Which of P, Q, G, T1 and T2 are needed: 6 electrons in 5 orbitals of the anion [CH2-]N=O

The anion CH₂NO⁻ (SMILES [CH2-]N=O). Bond lengths in Å: C–N 1.28; N–O 1.31. We keep 6 electrons in 5 delocalized RHF/cc-pVDZ orbitals, named by their main parts, and freeze the other 18. Filled in the mean field: 1 = σ(N–O), 2 = π(C–N) + p(O), 3 = π(C–N) − p(O). Empty: 4 = π*(C–N), 5 = σ*(N–O).

H = Σ h_pq E_pq + ½ Σ (pq|rs)(E_pq E_rs − δ_qr E_ps), where E_pq = a_p†a_q + b_p†b_q, and a and b annihilate up and down electrons. Our bounds are for this finite model, defined by these rounded integrals, with h_pq = h_qp, (pq|rs) = (qp|rs) = (rs|pq) and all others zero. All energies are in millihartree.
h11 = −3465, h22 = −2452, h33 = −2070, h44 = −1965, h55 = −2299, h15 = 101, h23 = 288, h24 = 193, h34 = 335
(11|11) = 840, (11|22) = 530, (11|33) = 446, (11|44) = 496, (11|55) = 761, (22|22) = 461, (22|33) = 415, (22|44) = 455, (22|55) = 520, (33|33) = 431, (33|44) = 398, (33|55) = 451, (44|44) = 528, (44|55) = 497, (55|55) = 753
(12|12) = 43, (13|13) = 17, (14|14) = 21, (15|15) = 204, (23|23) = 140, (24|24) = 108, (25|25) = 23, (34|34) = 98, (35|35) = 17, (45|45) = 27
(11|15) = −12, (11|23) = −108, (11|24) = −70, (11|34) = −113, (22|15) = 3, (22|23) = −43, (22|24) = −43, (22|34) = −62, (33|15) = −53, (33|23) = −49, (33|24) = 34, (33|34) = −27, (44|15) = 82, (44|23) = 40, (44|24) = −83, (44|34) = −13, (55|15) = −27, (55|23) = −109, (55|24) = −62, (55|34) = −122
(12|13) = −19, (12|14) = −15, (12|25) = 1, (12|35) = 20, (12|45) = −29, (13|14) = −4, (13|25) = 13, (13|35) = −15, (13|45) = 9, (14|25) = −19, (14|35) = 2, (14|45) = 17, (15|23) = 101, (15|24) = −96, (15|34) = 36, (23|24) = −37, (23|34) = 93, (24|34) = 28, (25|35) = −10, (25|45) = −8, (35|45) = −13

We want the energy E of the lowest singlet to within 0.2. In which order should the standard conditions be added, and which make others redundant? The variational 2-RDM (two-electron reduced density matrix) lower bound, or bootstrap, is a semidefinite program. Its unknowns are the one- and two-body moments (expectation values), and it minimizes ⟨H⟩ under conditions that the true state meets. The moments that it finds, the minimizer, need not be those of any state. They can be taken real, and averaged over spin rotations and the changes of orbitals' signs that leave H unchanged. They obey the sum rules ⟨N⟩ = 6, ⟨E_pq N⟩ = 6⟨E_pq⟩ and ⟨S²⟩ = 0, with ⟨b_p†a_q S₊⟩ = 0 since S₊ = Σ a_p†b_p annihilates a singlet. The usual conditions are ⟨O†O⟩ ≥ 0 for every O that removes two electrons (the P condition), adds two (Q) or moves one (G), and each splits into a singlet and a triplet block by the spin of O. We start with P alone. We leave aside doublet T2, which is by far the largest block. At each step we try several further conditions, and keep the cheapest that meets the target, or else the cheapest that gains at least nine tenths as much as the best.

For orbital 1, say, α1 = a1†a1, β1 = b1†b1, α1′ = 1 − α1, n1 = E11, m1 = 2 − n1, S1 is its spin, and z1, s1 and d1 project on zero, single and double occupation. A configuration lists the number of electrons in each orbital. The upper bound comes from a trial state, here the lowest singlet eigenvector, at −9140.932. Its main configurations, with their weights rounded down, are 22200 94.7%, 22020 1.8%, 11211 0.79%, 20220 0.77%, 02202 0.62%, 21120 0.36%. Numbers are computed in floating point unless they are called proved. Proved bounds are rounded outwards. Unproved energies and gains can be off by 1 in their last digit, as we round them so that they add up. Working uses the printed numbers, an expectation value given without working uses the unrounded moments, and a 0 may be a small number rounded.

Step 1. P alone gives −11283.935, which leaves a gap of 2143.003. We show a few of the moments, rounded, in units of 10⁻³. We mostly pick ones that differ a lot from the trial state's, or that a test below depends on.
moment | meaning | trial state | minimizer
m1 | holes in σ(N–O) | 24 | −745
z1 | σ(N–O) empty | 7 | −1745
m1m2 | holes in σ(N–O) times holes in orbital 2 | 9 | 2387
S1·S2 | spin correlation of σ(N–O) and orbital 2 | −2 | −1036
S1·S3 | spin correlation of σ(N–O) and orbital 3 | 0 | −911
E32 | an electron from orbital 2 to orbital 3 | −13 | 1423
E51E32 | electrons from σ(N–O) to σ*(N–O) and from orbital 2 to orbital 3 | −7 | −2044
Against the trial state, the minimizer changes the terms of H that move no electrons by −583.57. Among the others, it saves most on moving an electron from orbital 2 to orbital 3 (−662.62), then two electrons from σ(N–O) and orbital 2 to orbital 3 and σ*(N–O) (−400.85), then two electrons from σ(N–O) and orbital 3 to orbital 2 and σ*(N–O) (−390.52).

To find the numbered tests, we scan thousands of simple inequalities at the minimizer, and pick a few that it breaks, favouring short ones with a large estimated gain.

(1) This tests a diagonal element of Q on σ(N–O), with u = a1†b1†.
⟨u†u⟩ = ⟨α1′β1′⟩ = ⟨z1⟩ = −1745, which is impossible. The trial state gives 6.6.

(2) An odd number of electrons in orbital 3 and σ*(N–O) leaves a net spin. With Y = 2 m1 − m3 − n5 + 3 and T = S3 + S5, Y + 2Tz is odd, so its square is at least 1, and averaging over rotations gives 3Y² + 4T² ≥ 3.
⟨Y²⟩ = ⟨9 + 16 m1 − 5 m3 − 5 n5 + 8 z1 + 2 z3 + 2 d5 − 4 m1m3 − 4 m1n5 + 2 m3n5⟩ = 9000 + 16(−745) − 5(664) − 5(255) + 8(−1745) + 2(−336) + 2(0) − 4(1914) − 4(510) + 2(−95) = −32033
⟨T²⟩ = ⟨¾ s3 + ¾ s5 + 2 S3·S5⟩ = ¾(1336) + ¾(255) + 2(−91) ≈ 1011
⟨3Y² + 4T² − 3⟩ = 3(−32033) + 4(1011) − 3000 = −95055, which is impossible. The trial state gives 24005.

Erdahl's T1 condition is ⟨O†O + OO†⟩ ≥ 0 for any sum O of products of three annihilators. The three-body terms cancel. T2 is like T1, but for products of a creator followed by two annihilators. Doublet or quartet limits O to that spin.
A condition's cost is its number of Lagrange multipliers: one for an equation or inequality, and r(r + 1)/2 for each spin block with r rows, which makes 1000 for P, Q and G. Its least eigenvalue is that of its matrix at the current minimizer, in the moments' units, with a row for each distinct product of operators. Its gain is the rise in the bound when we add it and solve again.
condition | cost | least eigenvalue | gain
singlet Q | 120 | −1985 | 1692.065
triplet Q | 55 | −500 | 1105.249
singlet G | 325 | −5969 | 2114.011
triplet G | 325 | −2985 | 1750.855
doublet T1 | 820 | −1992 | 1906.968
quartet T1 | 55 | −500 | 1105.249
quartet T2 | 1275 | −2985 | 2091.561
We keep singlet G, and the gap falls to 28.992.

Step 2.
moment | meaning | trial state | minimizer
d5 | σ*(N–O) doubly occupied | 7 | 22
m3 | holes in orbital 3 | 46 | 129
m1n5 | holes in σ(N–O) times electrons in σ*(N–O) | 37 | 60
m3n4 | holes in orbital 3 times electrons in π*(C–N) | 88 | 247
E51² | a pair from σ(N–O) to σ*(N–O) | −160 | −281
With K = n4 + n5 electrons excited, ⟨K(K − 1)⟩/⟨K⟩ would be 1 for double excitations alone. It is 0.99 in the trial state and 1.50 in the minimizer, whose excitations come in larger bunches.

(3) This tests the spins and occupations of σ(N–O), orbital 2 and σ*(N–O) with the T2 operators u = b1†a1b2 and v = b5†b2a5, writing (u,v) for ⟨u†v + vu†⟩.
(u,u) = ⟨α1β1′β2 + α1′β1β2′⟩ = ⟨½ m1 − z1 − ⅔ S1·S2⟩ = ½(23) − 9 − ⅔(4) ≈ −0.2, which is already impossible
(v,v) = ⟨β2α5β5′ + β2′α5′β5⟩ = ⟨½ n5 − d5 − ⅔ S2·S5⟩ = ½(47) − 22 − ⅔(7) ≈ −3.2, which is already impossible
(u,v) = ⟨a1†b5†b1a5⟩ = ⟨−⅔ S1·S5⟩ = −⅔(−17) ≈ 11.3
For O = u − v, (O,O) = −0.2 + (−3.2) − 2(11.3) = −26, which is impossible. The trial state gives 1.6.

(4) This tests the spins and occupations of σ(N–O) and σ*(N–O) with the Q operators u = a1†b5† and v = b1†a5†.
⟨u†u⟩ = ⟨α1′β5′⟩ = ⟨½ m1 − ¼ m1n5 − ⅓ S1·S5⟩ = ½(23) − ¼(60) − ⅓(−17) ≈ 2.2
⟨v†v⟩ = ⟨β1′α5′⟩ = ⟨½ m1 − ¼ m1n5 − ⅓ S1·S5⟩ = ½(23) − ¼(60) − ⅓(−17) ≈ 2.2
⟨u†v⟩ = ⟨−a1†b5†b1a5⟩ = ⟨⅔ S1·S5⟩ = ⅔(−17) ≈ −11.3
For O = u + v, ⟨O†O⟩ = 2.2 + 2.2 + 2(−11.3) = −18.2, which is impossible. The trial state gives 0.7.

condition | cost | least eigenvalue | gain
singlet Q | 120 | −72 | 20.484
triplet Q | 55 | −9.6 | 7.333
triplet G | 325 | −43 | 15.593
doublet T1 | 820 | −71 | 20.566
quartet T1 | 55 | −9.6 | 7.333
quartet T2 | 1275 | −79 | 26.503
We keep quartet T2, and the gap falls to 2.489.

Step 3. The unit is now 10⁻⁵.
moment | meaning | trial state | minimizer
m1 | holes in σ(N–O) | 2414 | 1919
m3 | holes in orbital 3 | 4603 | 5867
z1 | σ(N–O) empty | 664 | 176
m3n5 | holes in orbital 3 times electrons in σ*(N–O) | 416 | 2074
E51² | a pair from σ(N–O) to σ*(N–O) | −15954 | −17820

(5) This tests the amplitude for moving a pair from σ(N–O) to σ*(N–O) with the Q operators u = a1†b1† and v = a5†b5†.
⟨u†u⟩ = ⟨α1′β1′⟩ = ⟨z1⟩ = 176
⟨v†v⟩ = ⟨α5′β5′⟩ = ⟨1 − n5 + d5⟩ = 100000 − 3261 + 859 = 97598
⟨u†v⟩ = ⟨a5†b5†b1a1⟩ = ⟨½ E51²⟩ = ½(−17820) = −8910
For O = 12u + v, ⟨O†O⟩ = 144(176) + 97598 + 24(−8910) = −90898, which is impossible. The trial state gives 2332.

(6) X = n5 − m1, the electrons in σ(N–O) and σ*(N–O) less 2, takes integer values, so X² ≥ X.
⟨X⟩ = ⟨n5 − m1⟩ = 3261 − 1919 = 1342
⟨X²⟩ = ⟨m1 + n5 + 2 z1 + 2 d5 − 2 m1n5⟩ = 1919 + 3261 + 2(176) + 2(859) − 2(2977) = 1296
⟨½X(X − 1)⟩ = ½(1296) − ½(1342) = −23, which is impossible. The trial state gives 66.

condition | cost | least eigenvalue | gain
singlet Q | 120 | −656 | 1.936
triplet Q | 55 | −145 | 0.739
triplet G | 325 | −494 | 1.763
doublet T1 | 820 | −150 | 0.515
quartet T1 | 55 | −145 | 0.739
We keep singlet Q, and the gap falls to 0.553.

Step 4. The unit is now 10⁻⁴.
moment | meaning | trial state | minimizer
m1 | holes in σ(N–O) | 241 | 251
n5 | electrons in σ*(N–O) | 249 | 258
S1·S5 | spin correlation of σ(N–O) and σ*(N–O) | −73 | −77
E51² | a pair from σ(N–O) to σ*(N–O) | −1595 | −1625
E51E42 | electrons from σ(N–O) to σ*(N–O) and from orbital 2 to π*(C–N) | 1658 | 1716
Against the trial state, the minimizer changes the terms of H that move no electrons by +1.57. Among the others, it saves most on moving two electrons from σ(N–O) and orbital 2 to π*(C–N) and σ*(N–O) (−0.96), then a pair from σ(N–O) to σ*(N–O) (−0.59).

condition | cost | least eigenvalue | gain
triplet Q | 55 | −0.02 | 0.000
triplet G | 325 | −0.06 | 0.000
doublet T1 | 820 | −1.3 | 0.020
quartet T1 | 55 | −0.02 | 0.000
The last addition has cut the gain of triplet Q from 0.739 to 0.000. We keep doublet T1, and the gap falls to 0.533.

In one more step we solve with 3 conditions, but the one that we would keep narrows the gap by only 1%. We stop without it.

The bound falls short of the target.

T2′ extends T2 by letting each of its two squares add its own single annihilators, on any of the same orbitals, to O.
We are left with singlet P, triplet P, singlet G, quartet T2, singlet Q and doublet T1, which cost 2715 and leave 0.533. For comparison, P, Q and G leave 1.856, and all nine blocks leave 0.526. Adding all of T2′ to those, at a cost of 10455, would leave 0.114.

For the conditions that we kept, the Lagrange multipliers write H as a constant plus terms with nonnegative expectation values (a sum-of-squares certificate, too long to print). Rounding them and the trial state, checking in exact arithmetic and rounding the result outwards proves −9141.466 ≤ E ≤ −9140.932.
Evaluating the certificate in the trial state shows where the remaining gap is, rounded so as to add up: 0.003 in singlet P, 0.427 in singlet G, 0.034 in quartet T2, 0.047 in singlet Q and 0.022 in doublet T1. The other condition has under 0.001.